Bounding an observable with 2-RDM conditions: 7 electrons in 6 orbitals of the radical C[Si]([NH])=N with its Si–N4 bond stretched to 2.25 Å

The radical CH₅N₂Si (SMILES C[Si]([NH])=N, with its heavy atoms numbered from the left), with its Si–N4 bond stretched from 1.65 to 2.25 Å. Bond lengths in Å: C–Si 1.88; Si–N3 1.65. We keep 7 electrons in 6 localized ROHF/cc-pVDZ orbitals of the doublet, and freeze the other 32. Filled in the mean field: 1 = σ(C–Si), 2 = sp(N3), 3 = π(Si–N3). Half filled: 4 = p(N4). Empty: 5 = πx*(Si–N3), 6 = σ*(C–Si).

H = Σ h_pq E_pq + ½ Σ (pq|rs)(E_pq E_rs − δ_qr E_ps), where E_pq = a_p†a_q + b_p†b_q, and a and b annihilate up and down electrons. Our bounds are for this finite model, defined by these rounded integrals, with h_pq = h_qp, (pq|rs) = (qp|rs) = (rs|pq) and all others zero. Repulsion integrals under 2 were replaced by their mean field. All energies are in millihartree.
h11 = −2364, h22 = −2745, h33 = −2419, h44 = −1465, h55 = −1979, h66 = −1669, h12 = −27, h16 = 82, h26 = −69, h34 = 52, h35 = 274, h45 = −90
(11|11) = 592, (11|22) = 226, (11|33) = 244, (11|44) = 185, (11|55) = 303, (11|66) = 495, (22|22) = 692, (22|33) = 486, (22|44) = 147, (22|55) = 362, (22|66) = 242, (33|33) = 480, (33|44) = 163, (33|55) = 374, (33|66) = 257, (44|44) = 652, (44|55) = 209, (44|66) = 197, (55|55) = 369, (55|66) = 303, (66|66) = 456
(13|13) = 5, (15|15) = 19, (16|16) = 110, (23|23) = 45, (25|25) = 25, (26|26) = 8, (34|34) = 3, (35|35) = 104, (36|36) = 6, (45|45) = 11, (56|56) = 24
(11|12) = −8, (11|16) = 54, (11|26) = −5, (11|35) = 44, (11|45) = 10, (22|12) = 8, (22|16) = −25, (22|26) = 43, (22|34) = −27, (22|35) = −150, (22|45) = 22, (33|12) = 5, (33|16) = −34, (33|26) = 18, (33|34) = −23, (33|35) = −107, (33|45) = 21, (44|12) = −4, (44|16) = −23, (44|34) = 20, (44|35) = 23, (44|45) = −60, (55|16) = −43, (55|26) = 9, (55|34) = −9, (55|35) = −23, (55|45) = 16, (66|12) = −6, (66|16) = 50, (66|26) = −4, (66|35) = 33, (66|45) = 9
(12|16) = −2, (12|35) = −3, (13|15) = 9, (13|25) = −2, (13|36) = −5, (13|56) = −10, (15|23) = 2, (15|25) = −4, (15|36) = −9, (15|56) = −20, (16|26) = −3, (16|35) = −9, (16|45) = −2, (23|24) = −4, (23|25) = −31, (23|36) = 2, (23|56) = −6, (24|25) = 3, (25|36) = −2, (25|56) = 6, (26|34) = −2, (26|35) = −16, (34|35) = 14, (34|45) = −3, (35|45) = −6, (36|56) = 10

We want two-sided bounds on A = m1n5, a charge correlation of σ(C–Si) and πx*(Si–N3), in the lowest doublet. Which conditions matter for it? The variational 2-RDM (two-electron reduced density matrix) lower bound, or bootstrap, is a semidefinite program. Its unknowns are the one- and two-body moments (expectation values), and it minimizes ⟨H⟩ under conditions that the true state meets. The moments that it finds, the minimizer, need not be those of any state. They can be taken real, and averaged over spin rotations and the changes of orbitals' signs that leave H unchanged. For an open shell, averaging over rotations makes the program smaller but the bound weaker. We start with the sum rules ⟨N⟩ = 7, ⟨E_pq N⟩ = 7⟨E_pq⟩ and ⟨S²⟩ = ¾, and with ⟨O†O⟩ ≥ 0 for every O that removes two electrons (the P condition), adds two (Q) or moves one (G). To bound A, we minimize ⟨A⟩ or ⟨−A⟩ instead, with the ceiling ⟨H⟩ ≤ −10075.87, which is just above the energy of CI in the configurations 222100, 220120, 022102, 221110, 220210, 121111, 221200, 211111, 202120, 020122, 221020 and 022120. We build several such CI states with the help of the exact eigenvector, and pick one with a small error. At each step we try further conditions, going on to larger ones, up to a limit, if none gains much. We shortlist them by their results, and from that list keep the cheapest that narrows the range at least three quarters as much as the best. Tables also give the gain in the energy bound.

For orbital 1, say, α1 = a1†a1, β1 = b1†b1, α1′ = 1 − α1, n1 = E11, m1 = 2 − n1, q1 = n1 − 1, S1 is its spin, and z1, s1 and d1 project on zero, single and double occupation. A configuration lists the number of electrons in each orbital. We compare with a trial state, here the lowest doublet eigenvector, at −10076.219. Its main configurations, with their weights rounded down, are 222100 95.4%, 220120 3.1%, 022102 0.60%, 221110 0.41%, 220210 0.13%, 121111 0.07%. Numbers are computed in floating point unless they are called proved. Proved bounds are rounded outwards. Unproved energies and gains can be off by 1 in their last digit, as we round them so that they add up. Working uses the printed numbers, an expectation value given without working uses the unrounded moments, and a 0 may be a small number rounded.

The trial state has ⟨A⟩ = 0.0024. Adding λA to H, made Hermitian, would change its energy by λ⟨A⟩ − ½χλ² to second order, with χ = 0.00939 per hartree. So actual states with a small extra energy g can shift ⟨A⟩ by about √(2χg). P, Q and G bound the energy by −10078.265, which is g = 2.395 below the ceiling, and that suggests a range of ±0.0067. Diagonalizing H + λA for all λ shows that actual doublet states within that g shift it by −0.0024 and +0.0123 at most.

Step 1. The range is 0.0000 to 0.0562, a width of 0.0562. We always look at the end that is further from the trial state's value. Here that is the upper end, the minimizer of ⟨−A⟩. We show a few of the moments, rounded, in units of 10⁻⁴. We mostly pick ones that differ a lot from the trial state's, or that A or a test below depends on.
moment | meaning | trial state | minimizer
d5 | πx*(Si–N3) doubly occupied | 321 | 358
m1n5 | holes in σ(C–Si) times electrons in πx*(Si–N3) | 24 | 562
m3n5 | holes in π(Si–N3) times electrons in πx*(Si–N3) | 1342 | 1453
m3q4 | holes in π(Si–N3) times excess electrons in p(N4) | 32 | 95
S4·S5 | spin correlation of p(N4) and πx*(Si–N3) | −19 | −245
E53² | a pair from π(Si–N3) to πx*(Si–N3) | −3470 | −3543
E61² | a pair from σ(C–Si) to σ*(C–Si) | −1587 | −2315
Against the trial state, the minimizer changes the terms of H that move no electrons by +13.18. Among the others, it saves most on moving a pair from σ(C–Si) to σ*(C–Si) (−8.01).

To find the numbered tests, we scan thousands of simple inequalities at the minimizer, and pick a few that it breaks, favouring short ones with a large estimated gain.

Erdahl's T1 condition is ⟨O†O + OO†⟩ ≥ 0 for any sum O of products of three annihilators. The three-body terms cancel.
(1) This tests the amplitude for moving a pair from π(Si–N3) to πx*(Si–N3) with the T1 operators u = a1a5b5 and v = a1a3b3, writing (u,v) for ⟨u†v + vu†⟩.
(u,u) = ⟨α1α5β5 + α1′α5′β5′⟩ = ⟨α1′ − α1′α5 − α1′β5 + α5β5⟩ = 143 − 141 − 140 + 358 = 220
(v,v) = ⟨α1α3β3 + α1′α3′β3′⟩ = ⟨1 − α1′ − α3′ − β3′ + α1′α3′ + α1′β3′ + α3′β3′⟩ = 10000 − 143 − 389 − 389 + 127 + 129 + 351 = 9686
(u,v) = ⟨a5†b5†b3a3⟩ = −1771
For O = 5u + v, (O,O) = 25(220) + 9686 + 10(−1771) = −2524, which is impossible. The trial state gives 1649.

(2) X = q4 + n5 − m3, the electrons in π(Si–N3), p(N4) and πx*(Si–N3) less 3, takes integer values, so X² ≥ X.
⟨X⟩ = ⟨q4 + n5 − m3⟩ = 50 + 769 − 777 = 42
⟨X²⟩ = ⟨1 + m3 + n5 + 2 z3 − s4 + 2 d5 − 2 m3q4 − 2 m3n5 + 2 q4n5⟩ = 10000 + 777 + 769 + 2(351) − 9944 + 2(358) − 2(95) − 2(1453) + 2(53) = 30
⟨½X(X − 1)⟩ = ½(30) − ½(42) = −6, which is impossible. The trial state gives 5.3.

(3) X = α4 + α5 − β5 takes integer values, so X(X − 1) ≥ 0.
⟨½X(X − 1)⟩ = ⟨β5 + α4α5 − α4β5 − α5β5⟩ = 384 + 124 − 287 − 358 = −137, which is impossible. The trial state gives 22.1.

T2 is like T1, but for products of a creator followed by two annihilators. T2′ extends T2 by letting each of its two squares add its own single annihilators, on any of the same orbitals, to O. Braces limit O to some orbitals. Three sets in braces give the orbitals for each of O's three factors. Doublet or quartet limits O to that spin. We can ask that a few orbitals have a positive reduced density matrix, with only the electron numbers and spins that the other orbitals can complete. Its higher moments are new unknowns, shared with any other condition on those orbitals. The Brillouin conditions are ⟨[H, E_pq]⟩ = 0, which holds in any eigenstate.
A condition's cost is its number of Lagrange multipliers: one for an equation or inequality, and r(r + 1)/2 for each spin block with r rows, which makes 2034 for P, Q and G.
To search for good orbitals for a type of condition, we estimate the gains of many choices for the end that we look at, solve with up to three of the most promising, and list the best for that end. Other candidates may just take the orbitals of a numbered test. In all we solve with 16 conditions, and list 10.
condition | cost | energy gain | least ⟨A⟩ | greatest ⟨A⟩ | width
(1) with any coefficients | 3 | 0.000 | 0.0000 | 0.0461 | 0.0461
T1 on {1}{3,5}{3,5} | 11 | 0.001 | 0.0000 | 0.0456 | 0.0456
Brillouin conditions | 15 | 0.000 | 0.0000 | 0.0562 | 0.0562
density matrix of {4,5} | 15 | 0.277 | 0.0000 | 0.0535 | 0.0535
(2) for every choice of orbitals | 20 | 0.021 | 0.0000 | 0.0560 | 0.0560
(3) for every choice of orbitals | 30 | 0.268 | 0.0000 | 0.0541 | 0.0541
T2 on {1,6}†{3,5}{3,5} | 39 | 0.256 | 0.0000 | 0.0461 | 0.0461
T1 on {1}{3,5,6}{3,5,6} | 51 | 0.070 | 0.0000 | 0.0432 | 0.0432
quartet T2 on {3,5}†{1,4,5}{3,4,5} | 78 | 0.301 | 0.0000 | 0.0452 | 0.0452
T2′ on {4,5} | 81 | 0.236 | 0.0000 | 0.0540 | 0.0540
The Brillouin conditions close 0% of the energy gap, and 0% of the range. We keep (1) with any coefficients.

Step 2. We look at the upper end, the minimizer of ⟨−A⟩.
moment | meaning | trial state | minimizer
d5 | πx*(Si–N3) doubly occupied | 321 | 412
m1n5 | holes in σ(C–Si) times electrons in πx*(Si–N3) | 24 | 461
S4·S5 | spin correlation of p(N4) and πx*(Si–N3) | −19 | −211
E53 | an electron from π(Si–N3) to πx*(Si–N3) | 645 | 633
E61² | a pair from σ(C–Si) to σ*(C–Si) | −1587 | −2189

(4) Let T = S2 + S4 + S5, the spin of sp(N3), p(N4) and πx*(Si–N3), and X = s4 − s2 − s5. If just 4 is singly occupied, X = 1 and a spin is left over, so T² ≥ ¾. Otherwise X ≤ 0. So T² ≥ ¾X.
⟨T² − ¾X⟩ = ⟨(3/2) s2 + (3/2) s5 + 2 S2·S4 + 2 S2·S5 + 2 S4·S5⟩ = (3/2)(48) + (3/2)(51) + 2(10) + 2(4) + 2(−211) = −245.5, which is impossible. The trial state gives 79.

(5) X = α1′ + α4 + α5 − β1′ − β5 takes integer values, so X(X − 1) ≥ 0.
⟨½X(X − 1)⟩ = ⟨β1′ + β5 − α1′β1′ + α1′α4 − β1′α4 + α1′α5 − β1′α5 − α1′β5 + β1′β5 + α4α5 − α4β5 − α5β5⟩ = 134 + 437 − 132 + 49 − 84 + 116 − 115 − 115 + 116 + 156 − 297 − 412 = −147, which is impossible. The trial state gives 29.8.

A triangle inequality says that the probabilities of an occupation pattern on three spin orbitals and of its opposite have a nonnegative sum.
We solve with 15 conditions, and list 10.
condition | cost | energy gain | least ⟨A⟩ | greatest ⟨A⟩ | width
(5) alone | 1 | 0.149 | 0.0000 | 0.0454 | 0.0454
Brillouin conditions | 15 | 0.000 | 0.0000 | 0.0461 | 0.0461
T1 on {3,4,5} | 37 | 0.338 | 0.0000 | 0.0422 | 0.0422
(4) for every choice of orbitals | 60 | 0.220 | 0.0000 | 0.0452 | 0.0452
density matrix of {1,4,5} | 104 | 0.296 | 0.0000 | 0.0436 | 0.0436
density matrix of {2,4,5} | 104 | 0.310 | 0.0000 | 0.0439 | 0.0439
doublet T2 on {3,4,5}†{1}{3,4,5} | 171 | 0.000 | 0.0000 | 0.0422 | 0.0422
quartet T2 on {3,4,5}†{1,4,5}{3,4,5} | 171 | 0.365 | 0.0000 | 0.0394 | 0.0394
density matrices of {1,5,6} and {3,4,5} | 208 | 1.170 | 0.0001 | 0.0163 | 0.0162
all triangle inequalities | 440 | 0.374 | 0.0000 | 0.0426 | 0.0426
We keep the density matrices of {1,5,6} and {3,4,5}.

Step 3. We look at the upper end, the minimizer of ⟨−A⟩. The unit is now 10⁻⁵.
moment | meaning | trial state | minimizer
d6 | σ*(C–Si) doubly occupied | 640 | 953
m1n5 | holes in σ(C–Si) times electrons in πx*(Si–N3) | 235 | 1632
m1n6 | holes in σ(C–Si) times electrons in σ*(C–Si) | 2627 | 3879
S4·S6 | spin correlation of p(N4) and σ*(C–Si) | −2 | 234
E61² | a pair from σ(C–Si) to σ*(C–Si) | −15873 | −17568

(6) This tests the amplitude for moving two electrons from σ(C–Si) and πx*(Si–N3) to π(Si–N3) and σ*(C–Si) with the T1 operators u = a1b5a6, v = a1a5b6 and w = a3a6b6.
(u,u) = ⟨α1β5α6 + α1′β5′α6′⟩ = ⟨α1′ − α1′β5 − α1′α6 + β5α6⟩ = 1049 − 402 − 964 + 371 = 54
(v,v) = ⟨α1α5β6 + α1′α5′β6′⟩ = ⟨α1′ − α1′α5 − α1′β6 + α5β6⟩ = 1049 − 414 − 976 + 371 = 30
(w,w) = ⟨α3α6β6 + α3′α6′β6′⟩ = ⟨α3′ − α3′α6 − α3′β6 + α6β6⟩ = 4009 − 300 − 276 + 953 = 4386
(u,v) = ⟨−a5†b6†b5a6⟩ = −21
(u,w) = ⟨−a3†b6†b5a1⟩ = −928
(v,w) = ⟨a3†a6†a5a1⟩ = 537
For O = 4u − 2v + w, (O,O) = 16(54) + 4(30) + 4386 − 16(−21) + 8(−928) − 4(537) = −3866, which is impossible. The trial state gives 1691.

(7) The spin of σ*(C–Si) can't pair fully with sp(N3) and πx*(Si–N3) at once. They have spin j ≤ 1, and its product with a spin ½ is at least −(j + 1)/2. So S6·(S2 + S5) ≥ −s6.
⟨s6 + S2·S6 + S5·S6⟩ = 98 + (−83) + (−31) = −16, which is impossible. The trial state gives 38.

We solve with 16 conditions, and list 10.
condition | cost | energy gain | least ⟨A⟩ | greatest ⟨A⟩ | width
(6) alone | 1 | 0.026 | 0.0001 | 0.0142 | 0.0141
Brillouin conditions | 15 | 0.022 | 0.0001 | 0.0160 | 0.0159
T1 on {6}{1,3}{5,6} | 24 | 0.071 | 0.0001 | 0.0141 | 0.0140
T2 on {1,4} | 39 | 0.001 | 0.0001 | 0.0163 | 0.0162
(7) for every choice of orbitals | 60 | 0.014 | 0.0001 | 0.0163 | 0.0162
density matrix of {2,5,6} | 104 | 0.057 | 0.0001 | 0.0161 | 0.0160
T1 on {1,6}{3,5}{1,2,6} | 157 | 0.332 | 0.0001 | 0.0116 | 0.0115
T1 on {1,3,5,6} | 220 | 0.171 | 0.0001 | 0.0126 | 0.0125
T2′ on {1,6}†{1,6}{3,5} | 336 | 0.213 | 0.0001 | 0.0126 | 0.0125
all triangle inequalities | 440 | 0.043 | 0.0001 | 0.0160 | 0.0159
We keep T1 on {1,6}{3,5}{1,2,6}.

Step 4. We look at the upper end, the minimizer of ⟨−A⟩. The unit is now 10⁻⁴.
moment | meaning | trial state | minimizer
m1n5 | holes in σ(C–Si) times electrons in πx*(Si–N3) | 24 | 116
m1n6 | holes in σ(C–Si) times electrons in σ*(C–Si) | 263 | 332
S1·S4 | spin correlation of σ(C–Si) and p(N4) | 0 | 28
S4·S6 | spin correlation of p(N4) and σ*(C–Si) | 0 | 17
E61² | a pair from σ(C–Si) to σ*(C–Si) | −1587 | −1671

(8) This tests the spins and occupations of σ(C–Si), p(N4) and σ*(C–Si) with the T2 operators u = a4†a1a6, v = b4†a1b6 and w = b4†b1a6.
(u,u) = ⟨α1α4′α6 + α1′α4α6′⟩ = ⟨α6 + α1′α4 − α1′α6 − α4α6⟩ = 92 + 38 − 81 − 50 = −1, which is already impossible
(v,v) = ⟨α1β4′β6 + α1′β4β6′⟩ = ⟨β6 + α1′β4 − α1′β6 − β4β6⟩ = 92 + 57 − 84 − 50 = 15
(w,w) = ⟨β1β4′α6 + β1′β4α6′⟩ = ⟨α6 + β1′β4 − β1′α6 − β4α6⟩ = 92 + 38 − 84 − 39 = 7
(u,v) = ⟨a4†b6†b4a6⟩ = −11
(u,w) = ⟨a1†b4†b1a4⟩ = −19
(v,w) = ⟨−a1†b6†b1a6⟩ = 3
For O = 2u + v + w, (O,O) = 4(−1) + 15 + 7 + 4(−11) + 4(−19) + 2(3) = −96, which is impossible. The trial state gives 32.

(9) The spin of p(N4) can couple to σ*(C–Si) only while that holds one electron, and S4·S6 is −¾ in a singlet and ¼ in a triplet. So S4·S6 ≤ ¼ s6.
⟨¼ s6 − S4·S6⟩ = ¼(27) − 17 = −10.25, which is impossible. The trial state gives 3.8.

We solve with 25 conditions, and list 10. From a long list like this one we also drop some at random, but never the best of all for that end.
condition | cost | energy gain | least ⟨A⟩ | greatest ⟨A⟩ | width
(9) alone | 1 | 0.000 | 0.0001 | 0.0116 | 0.0115
(8) with any coefficients | 6 | 0.012 | 0.0001 | 0.0116 | 0.0115
density matrix of {4,6} | 15 | 0.000 | 0.0001 | 0.0116 | 0.0115
Brillouin conditions | 15 | 0.007 | 0.0001 | 0.0115 | 0.0114
(8) for every choice of orbitals | 60 | 0.010 | 0.0001 | 0.0116 | 0.0115
density matrix of {1,2,6} | 104 | 0.096 | 0.0002 | 0.0109 | 0.0107
T1 on {1,6}{1,3,6}{2,4,5} | 345 | 0.045 | 0.0001 | 0.0111 | 0.0110
density matrix of {2,3,5,6} | 846 | 0.281 | 0.0002 | 0.0090 | 0.0088
T1 on {1,2,3,5,6} | 875 | 0.126 | 0.0002 | 0.0105 | 0.0103
T1 on {2,5}{1,3,5,6}{1,2,3,4,6} | 1264 | 0.164 | 0.0002 | 0.0107 | 0.0105
We keep the density matrix of {2,3,5,6}.

For comparison, we add whole conditions to P, Q and G in place of ours.
condition | cost | energy gap | width | width with the Brillouin conditions too
all of T1 | 2695 | 0.308 | 0.0203 | 0.0203
all of T2′ | 30201 | 0.012 | 0.0080 | 0.0079

For the member of the multiplet with Sz = S, which S₊ annihilates, instead of the average over rotations, P, Q and G alone would cost 5772 and leave an energy gap of 1.323.

For the conditions that we kept, the Lagrange multipliers write A and −A as constants plus terms with nonnegative expectation values (sum-of-squares certificates, too long to print). Rounding them and the trial state, checking in exact arithmetic and rounding the result outwards proves 0.0002 ≤ ⟨A⟩ ≤ 0.0091.